An SU(N) antiferromagnet on a graph of six sites and nine bonds

Each site has one of N colours A, B, …, and Pᵢⱼ swaps two sites. Enclose the lowest eigenvalue E₀ of
  (a) H = P₁₂ + P₁₃ + 4P₂₄ + P₂₅ + P₃₄ + P₃₅ + 4P₄₅ + P₄₆ + P₅₆, with N = 3
  (b) H = 4P₁₂ + P₁₃ + P₂₄ + 4P₂₅ + P₃₄ + 2P₃₅ + 4P₄₅ + 4P₄₆ + 4P₅₆, with N = 4
  (c) H = P₁₂ + P₁₃ + P₂₄ + P₂₅ + P₃₄ + P₃₅ + P₄₅ + P₄₆ + P₅₆, with N = 4
  (d) H = 2P₁₂ + 2P₁₃ + 3P₂₄ + P₂₅ + 3P₃₄ + P₃₅ + 2P₄₅ + P₄₆ + 3P₅₆, with N = 3

Bounds are rounded outwards (lower ones down, upper ones up). Percentages come from the rounded numbers as printed.

(a) Each swap is ±1, so E₀ ≥ −15. A group of sites is classified by Young diagrams of at most N rows, written by their row lengths. The sum of the swaps of a new site with the group equals the content of the new box, its column minus its row (Jucys and Murphy). Too few colours forbid the lowest contents. The swaps of two new sites with a group add up to their two contents minus their own swap, which must be 1 if their boxes share a row and −1 if they share a column. Split H into the left sides of
  P₁₂ + P₁₃ + P₂₄ + P₃₄ ≥ −2: adding 1 and 4 to {2, 3} gives at least 1 − 2 − 1 from (1, 1), −1 + 0 − 1 from (2)
  P₂₄ + P₄₅ + P₄₆ ≥ −2: site 4's box has content at least 1 − N = −2
  P₂₅ + P₃₅ + P₄₅ + P₅₆ ≥ −2: site 5's box has content at least −2
  2P₂₄ + 2P₄₅ ≥ −4
The shared terms add up: 2 + 1 + 1 = 4 for P₂₄, P₄₅. So E₀ ≥ −10.

For an upper bound, take the antisymmetric states of colours ABC on sites 1, 3 and 6; ABC on sites 2, 4 and 5. A swap is −1 within a group, and between groups its mean is the chance that the two colours agree. So ⟨H⟩ = 1/3 − 1 + 4·(−1) − 1 + 1/3 + 1/3 + 4·(−1) + 1/3 + 1/3 = −25/3 ≤ −8.3333.

Hence −10 ≤ E₀ ≤ −8.3333, a gap of 13% of the trial energy's depth below the spectrum's mean (at 5). Numerically (uncertified) E₀ ≈ −8.9676, so the lower bound has 62% of the slack.

(b) Each swap is ±1, so E₀ ≥ −25. Split H into the left sides of
  P₂₄ + P₃₄ + P₄₅ + P₄₆ ≥ −3: site 4's box has content at least −3
  2(P₂₅ + P₃₅ + P₄₅ + P₅₆) ≥ −6: site 5's box has content at least −3
  4P₁₂ + P₁₃ + 2P₂₅ + P₄₅ + 3P₄₆ + 2P₅₆ ≥ −13
Here 2 + 2 = 4 for P₂₅, P₅₆; 1 + 1 + 2 = 4 for P₄₅; 3 + 1 = 4 for P₄₆. So E₀ ≥ −22.

For an upper bound, take the antisymmetric states of colours AB on sites 1 and 2; ABCD on sites 3, 4, 5 and 6. So ⟨H⟩ = 4·(−1) + 1/4 + 1/4 + 4·(1/4) − 1 + 2·(−1) + 4·(−1) + 4·(−1) + 4·(−1) = −35/2 = −17.5.

Hence −22 ≤ E₀ ≤ −17.5, a gap of 19% of the trial energy's depth below the spectrum's mean (at 25/4). Numerically E₀ ≈ −18.9932, so the lower bound has 67% of the slack.

(c) Each swap is ±1, so E₀ ≥ −9. Split H into the left sides of
  (1/2)(P₂₄ + P₃₄ + P₄₆ + P₂₅ + P₃₅ + P₅₆) ≥ −2: adding 4 and 5 to {2, 3, 6} gives at least 1 − 3 − 1 from (1, 1, 1), −2 − 3 + 1 from (2, 1), −1 + 0 − 1 from (3)
  (1/2)(P₂₄ + P₃₄ + P₄₅ + P₄₆) ≥ −3/2: site 4's box has content at least −3
  (1/2)(P₂₅ + P₃₅ + P₄₅ + P₅₆) ≥ −3/2: site 5's box has content at least −3
  P₁₂ + P₁₃ ≥ −2
Here 1/2 + 1/2 = 1 for P₂₄, P₃₄, P₄₆, P₂₅, P₃₅, P₅₆, P₄₅. So E₀ ≥ −7.

For an upper bound, take the antisymmetric states of colours AB on sites 1 and 2; ABCD on sites 3, 4, 5 and 6. So ⟨H⟩ = −1 + 1/4 + 1/4 + 1/4 − 1 − 1 − 1 − 1 − 1 = −21/4 = −5.25.

Hence −7 ≤ E₀ ≤ −5.25, a gap of 23% of the trial energy's depth below the spectrum's mean (at 9/4). Numerically E₀ ≈ −6.0000, so the lower bound has 57% of the slack.

(d) Each swap is ±1, so E₀ ≥ −18. Split H into the left sides of
  2(P₁₂ + P₁₃ + P₂₄ + P₃₄) ≥ −4: adding 1 and 4 to {2, 3} gives at least 1 − 2 − 1 from (1, 1), −1 + 0 − 1 from (2)
  P₂₄ + P₃₄ + P₄₅ + P₄₆ ≥ −2: site 4's box has content at least −2
  P₂₅ + P₃₅ + P₄₅ + P₅₆ ≥ −2: site 5's box has content at least −2
  2P₅₆ ≥ −2
Here 2 + 1 = 3 for P₅₆, P₂₄, P₃₄; 1 + 1 = 2 for P₄₅. So E₀ ≥ −10.

For an upper bound, take the antisymmetric states of colours ABC on sites 1, 2 and 3; ABC on sites 4, 5 and 6. So ⟨H⟩ = 2·(−1) + 2·(−1) + 3·(1/3) + 1/3 + 3·(1/3) + 1/3 + 2·(−1) − 1 + 3·(−1) = −22/3 ≤ −7.3333.

Hence −10 ≤ E₀ ≤ −7.3333, a gap of 20% of the trial energy's depth below the spectrum's mean (at 6). Numerically E₀ ≈ −8.6715, so the upper bound has 50% of the slack.